Sobolev-type inequalities for a quartic potential in three dimensions

(a) A particle in three dimensions has H = −∇² + V with V = r⁴/4 (ħ²/2m = 1). E₀ is its lowest energy. Bound E₀ from below by integrals over the classically allowed region.
(b) E₀ is its lowest energy with angular momentum ℓ = 1. The rest is as in (a).
(c) E₀ is its lowest energy with angular momentum ℓ = 2. The rest is as in (a).

Bounds are rounded outwards (lower ones down, upper ones up), and integrals are rounded up. Gaps and percentages come from the rounded numbers as printed.

(a) The ground state has no node, so work among radial states. Here ∇²ψ = ψ″ + 2ψ′/r, with weight r².

On the line, a well −v binds with energy at most κ², where κ^(2p − 1) = Cₚ∫vᵖ, C₁ = 1/2, C₂ = 3/16 and C₃ = 5/36 (Keller's sharp form of Sobolev's inequality). In the variable ln r, H ≥ μ says that the well r²(μ − V) binds with κ ≤ 1/2. V increases, so for μ = V(R) it is enough that Cₚ∫r^(2p − 1)(μ − V)ᵖ dr over (0, R) is at most (1/2)^(2p − 1).

With r = Rs, μ − V = a(1 − s⁴), where a = R⁴/4. Let Iₚ = ∫r^(2p − 1)(μ − V)ᵖ over (0, R).

I₁ = R²(a/3) = R⁶/12. At R = 1.5 that is at most 0.9493, within the allowed 1, so E₀ ≥ (1/4)·1.5⁴ = 81/64 > 1.26.

I₂ = R⁴(a²/12) = R¹²/192. At R = 1.49 that is at most 0.6237, within the allowed 2/3, so E₀ ≥ (1/4)·1.49⁴ > 1.23.

I₃ = R⁶(8a³/315) = R¹⁸/2520. At R = 1.4 that is at most 0.1694, within the allowed 9/40, so E₀ ≥ (1/4)·1.4⁴ = 2401/2500 > 0.96.

Upper bound. The mean energy of any trial state is at least E₀. The state ψ = e^(−ar²/2) has ⟨rⁿ⁺²⟩/⟨rⁿ⟩ = (n + 3)/(2a), and kinetic energy 3a/2. So ⟨H⟩ = 3a/2 + 15/(16a²), which has a minimum near a = 1.08, and a = 1 gives E₀ ≤ 3/2 + 15/16 = 39/16 < 2.44.

So 1.26 ≤ E₀ ≤ 2.44, a gap of 49% of the zero-point energy. Numerically (uncertified) E₀ ≈ 2.394. On the same scale the lower bounds 1.26, 1.23 and 0.96 miss it by 47%, 49% and 60%, and the upper by 1.9%.

(b) Writing ψ = rYf(r), with Y a spherical harmonic, makes f a radial function in 5 dimensions, with ∇²f = f″ + 4f′/r and weight r⁴.

In the variable ln r, H ≥ μ says that the well r²(μ − V) binds with κ ≤ 3/2. V increases, so for μ = V(R) it is enough that Cₚ∫r^(2p − 1)(μ − V)ᵖ dr over (0, R) is at most (3/2)^(2p − 1).

With r = Rs, μ − V = a(1 − s⁴), where a = R⁴/4.

I₁ = R²(a/3) = R⁶/12. At R = 1.8 that is at most 2.835, within the allowed 3, so E₀ ≥ (1/4)·1.8⁴ = 6561/2500 > 2.624.

I₂ = R⁴(a²/12) = R¹²/192. At R = 1.97 that is at most 17.8, within the allowed 18, so E₀ ≥ (1/4)·1.97⁴ > 3.765.

I₃ = R⁶(8a³/315) = R¹⁸/2520. At R = 1.92 that is at most 49.9, within the allowed 2187/40, so E₀ ≥ (1/4)·1.92⁴ > 3.397.

Upper bound. The state f = e^(−ar²/2) has ⟨rⁿ⁺²⟩/⟨rⁿ⟩ = (n + 5)/(2a), and kinetic energy 5a/2. So ⟨H⟩ = 5a/2 + 35/(16a²), which has a minimum near a = 1.21, and a = 5/4 gives E₀ ≤ 25/8 + 7/5 = 181/40 = 4.525.

A more flexible state does better. Take f = (1 + 2r²/3)φ with φ = e^(−5r²/6), so that f′/φ = −10r³/9 − r/3. Averaging over the normalized φ², ⟨rⁿ⁺²⟩/⟨rⁿ⟩ = 3(n + 5)/10, so ⟨r²⟩ = 3/2, ⟨r⁴⟩ = 63/20, ⟨r⁶⟩ = 1701/200 and ⟨r⁸⟩ = 56133/2000. Then
  norm = ⟨4r⁴/9 + 4r²/3 + 1⟩ = 7/5 + 2 + 1 = 22/5
  kinetic = ⟨100r⁶/81 + 20r⁴/27 + r²/9⟩ = 21/2 + 7/3 + 1/6 = 13
  potential = ⟨r⁸/9 + r⁶/3 + r⁴/4⟩ = 6237/2000 + 567/200 + 63/80 = 6741/1000
and E₀ ≤ (13 + 6741/1000)/(22/5) = 19741/4400 < 4.487.

So 3.765 ≤ E₀ ≤ 4.487, a gap of 16% of the height above the bottom of the well. Numerically (uncertified) E₀ ≈ 4.4780. On the same scale the lower bounds 2.624, 3.765 and 3.397 miss it by 41%, 16% and 24%, and the upper bounds 4.525 and 4.487 by 1.0% and 0.20%.

(c) Writing ψ = r²Yf(r), with Y a spherical harmonic, makes f a radial function in 7 dimensions, with ∇²f = f″ + 6f′/r and weight r⁶.

In the variable ln r, H ≥ μ says that the well r²(μ − V) binds with κ ≤ 5/2. V increases, so for μ = V(R) it is enough that Cₚ∫r^(2p − 1)(μ − V)ᵖ dr over (0, R) is at most (5/2)^(2p − 1).

With r = Rs, μ − V = a(1 − s⁴), where a = R⁴/4.

I₁ = R²(a/3) = R⁶/12. At R = 1.95 that is at most 4.582, within the allowed 5, so E₀ ≥ (1/4)·1.95⁴ > 3.6147.

I₂ = R⁴(a²/12) = R¹²/192. At R = 2.24 that is at most 83.12, within the allowed 250/3, so E₀ ≥ (1/4)·2.24⁴ > 6.2940.

I₃ = R⁶(8a³/315) = R¹⁸/2520. At R = 2.22 that is at most 680.7, within the allowed 5625/8, so E₀ ≥ (1/4)·2.22⁴ > 6.0722.

Upper bound. The state f = e^(−ar²/2) has ⟨rⁿ⁺²⟩/⟨rⁿ⟩ = (n + 7)/(2a), and kinetic energy 7a/2. So ⟨H⟩ = 7a/2 + 63/(16a²), which has a minimum near a = 1.31, and a = 4/3 gives E₀ ≤ 14/3 + 567/256 = 5285/768 < 6.8816.

A more flexible state does better. Take f = (1 + 2r²/3)φ with φ = e^(−7r²/8), so that f′/φ = −7r³/6 − 5r/12. Averaging over the normalized φ², ⟨rⁿ⁺²⟩/⟨rⁿ⟩ = 2(n + 7)/7, so ⟨r²⟩ = 2, ⟨r⁴⟩ = 36/7, ⟨r⁶⟩ = 792/49 and ⟨r⁸⟩ = 20592/343. Then
  norm = ⟨4r⁴/9 + 4r²/3 + 1⟩ = 16/7 + 8/3 + 1 = 125/21
  kinetic = ⟨49r⁶/36 + 35r⁴/36 + 25r²/144⟩ = 22 + 5 + 25/72 = 1969/72
  potential = ⟨r⁸/9 + r⁶/3 + r⁴/4⟩ = 2288/343 + 264/49 + 9/7 = 4577/343
and E₀ ≤ (1969/72 + 4577/343)/(125/21) < 6.8362.

So 6.2940 ≤ E₀ ≤ 6.8362, a gap of 7.9% of the height above the bottom of the well. Numerically (uncertified) E₀ ≈ 6.83031. On the same scale the lower bounds 3.6147, 6.2940 and 6.0722 miss it by 47%, 7.9% and 11%, and the upper bounds 6.8816 and 6.8362 by 0.75% and 0.086%.